A band-filling lower bound for the infinite-U Hubbard model on the two-leg ladder at n = 2/3

Spin-½ electrons move on an infinite one-dimensional lattice with sites A and B in each cell, and the operators c are projected so that no site is doubly occupied. Each cell's bonds, with the far end's cell offset in brackets, are of two types:
  α (legs): A–A(1), B–B(1), with t = 1
  β (rungs): A–B, with t = 1.5
Each site has three bonds.

  H = −Σ_bonds t T_ij,

with T_ij = Σ_σ (c†_iσ c_jσ + h.c.) and n_i = n_i↑ + n_i↓. There are n = 2/3 electrons per site, or 4/3 per cell, and e is the ground-state energy per site. How well does Pauli's principle for the projected operators bound e?

Bounds are rounded outwards (lower ones down, upper ones up), and a tiny safety margin can shift even round values. Gaps and percentages come from the printed numbers.

All sites are equivalent, so a ground state averaged over lattice symmetries and spin rotations has ⟨n_iσ⟩ = 1/3. The projected operators obey {c_iσ, c†_jσ} = δ_ij (1 − n_i,−σ), so a level ε of the hopping matrix holds at most 2/3 of an electron of each spin. For any μ,
  e ≥ (2/3)μ + 2 avg f(ε), with f = min(0, τ) and τ = (2/3)(ε − μ),
where avg is the mean over the levels.

At wave number k the levels solve ε² + (4 cos k)ε − 0.25 + 2 cos 2k = 0. Let w sum the products of t over the walks of j steps from A to each site. By j:
    1: 1.5 on B; 1 on A(−1), A(1). Σw² = 4.25.
    2: 4.25 on A; 3 on B(−1), B(1); 1 on A(−2), A(2). Σw² = 38.0625.
    3: 12.375 on B; 9.75 on A(−1), A(1); 4.5 on B(−2), B(2); 1 on A(−3), A(3). Σw² ≈ 385.77.
    4: 38.0625 on A; 31.5 on B(−1), B(1); 17.5 on A(−2), A(2); 6 on B(−3), B(3); 1 on A(−4), A(4). Σw² ≈ 4119.8.
The moment M_j = avg ε^j is (−1)^j w at the start, and M_2j = Σw². So M_2 = 4.25, M_4 = 38.0625, M_6 ≈ 385.77 and M_8 ≈ 4119.8, and odd ones vanish. Numbers marked ≈ are rounded from exact fractions, which the later steps use.

A site's |t| add up to 3.5, so x = ε/3.5 lies in [−1, 1], and any polynomial p(x) ≤ f there gives a bound. It suffices that p ≤ 0 and p ≤ τ, which exact root isolation confirms. The mean of x^j is M_j/3.5^j, shown rounded where it is long.
  μ = 0: τ = (2/3)ε, p = −0.99x² + 1.167x − 0.344, and 0 + 2(−0.344 − 0.99 × 17/49) gives e ≥ −1.3750.
  μ = 0: τ = (2/3)ε, p = 0.811x⁴ − 1.774x² + 1.167x − 0.205, and 0 + 2(−0.205 − 1.774 × 17/49 + 0.811 × 87/343) gives e ≥ −1.2296.
  μ = 0: τ = (2/3)ε, p = −1.377x⁶ + 2.861x⁴ − 2.532x² + 1.167x − 0.146, and 0 + 2(−0.146 − 2.532 × 17/49 + 2.861 × 87/343 − 1.377 × 0.20985) gives e ≥ −1.1755.
For the last, with each entry rounded from its exact value:
ε | τ | f | p
−3.5 | −2.333 | −2.333 | −2.361
−2.625 | −1.750 | −1.750 | −1.785
−1.75 | −1.167 | −1.167 | −1.205
−0.875 | −0.583 | −0.583 | −0.585
0 | 0 | 0 | −0.146
0.875 | 0.583 | 0 | −0.002
1.75 | 1.167 | 0 | −0.038
2.625 | 1.750 | 0 | −0.035
3.5 | 2.333 | 0 | −0.027

Upper bounds come from trial states. Uncorrelated sites, filled at random, have energy 0. A Fermi sea with one fixed spin direction on each site (a net spin of 0.33 per site) gives e ≤ −0.7756. Matrix-product states of bond dimension 16, 40 and 100 give e ≤ −0.8093, −0.8126 and −0.8129. A gap is the distance from a lower bound to −0.8129, relative to the energy 0.8129 gained over the uncorrelated sites.

Higher degrees use longer walks:
highest degree allowed | μ | lower bound | gap | seconds
2 | 0 | −1.3750 | 69% | 0.1
4 | 0 | −1.2296 | 51% | <0.1
6 | 0 | −1.1755 | 45% | 0.1
8 | 0 | −1.1476 | 41% | 0.1
12 | 0 | −1.1244 | 38% | 0.2
16 | 0 | −1.1153 | 37% | 0.3
24 | 0 | −1.1087 | 36% | 0.5

Without the projection, the degree-24 bound on the free band is −1.5614, a gap of 92%. The table's last row closes 60% of that.

Anderson's bound instead spreads one cell of H − μN over equivalent terms of an operator h on the sites A0 B0 A1 B1 A2 B2, numbered from 1, and takes its lowest level over all particle numbers. Sites are named by position, so B1 is site B of cell 1. The best weights, at μ = 1.03, round to
  h = −2(T_13 + T_24 + T_35 + T_46)/4 − 0.62(T_12 + T_56)/2 − 0.88 T_34 − 0.61(n_1 + n_2 + n_5 + n_6)/4 − 1.45(n_3 + n_4)/2.
With 0, 1, 2, … electrons the lowest levels are about 0.00, −1.94, −2.86, −3.160, −3.160, −2.92, −2.06. The proved minimum gives e ≥ [−3.1604 + 1.03 × 4/3]/2 ≥ −0.8936. Keeping more decimals of the minimum gives −0.8935.
Below, n varies, and new upper bounds are from mean-field states.
n | no projection | degree 24 | cluster | upper bound
1/8 | −0.4321 | −0.4312 | −0.4376 | −0.4125
1/4 | −0.8272 | −0.8127 | −0.7801 | −0.6933
1/2 | −1.3909 | −1.1711 | −1.0325 | −0.8260
2/3 | −1.5614 | −1.1087 | −0.8935 | −0.8129
3/4 | −1.6059 | −1.0163 | −0.7455 | −0.6933
7/8 | −1.6487 | −0.7299 | −0.4376 | −0.4125
The cluster beats the degree-24 bound at n = 1/4, 1/2, 2/3, 3/4 and 7/8.

Result: −0.8935 ≤ e ≤ −0.8129, a gap of 9.9%. The lower bound comes from the cluster, as worked above. The best mean-field energy found, −0.7756, is too high by 0.0373 to 0.1179.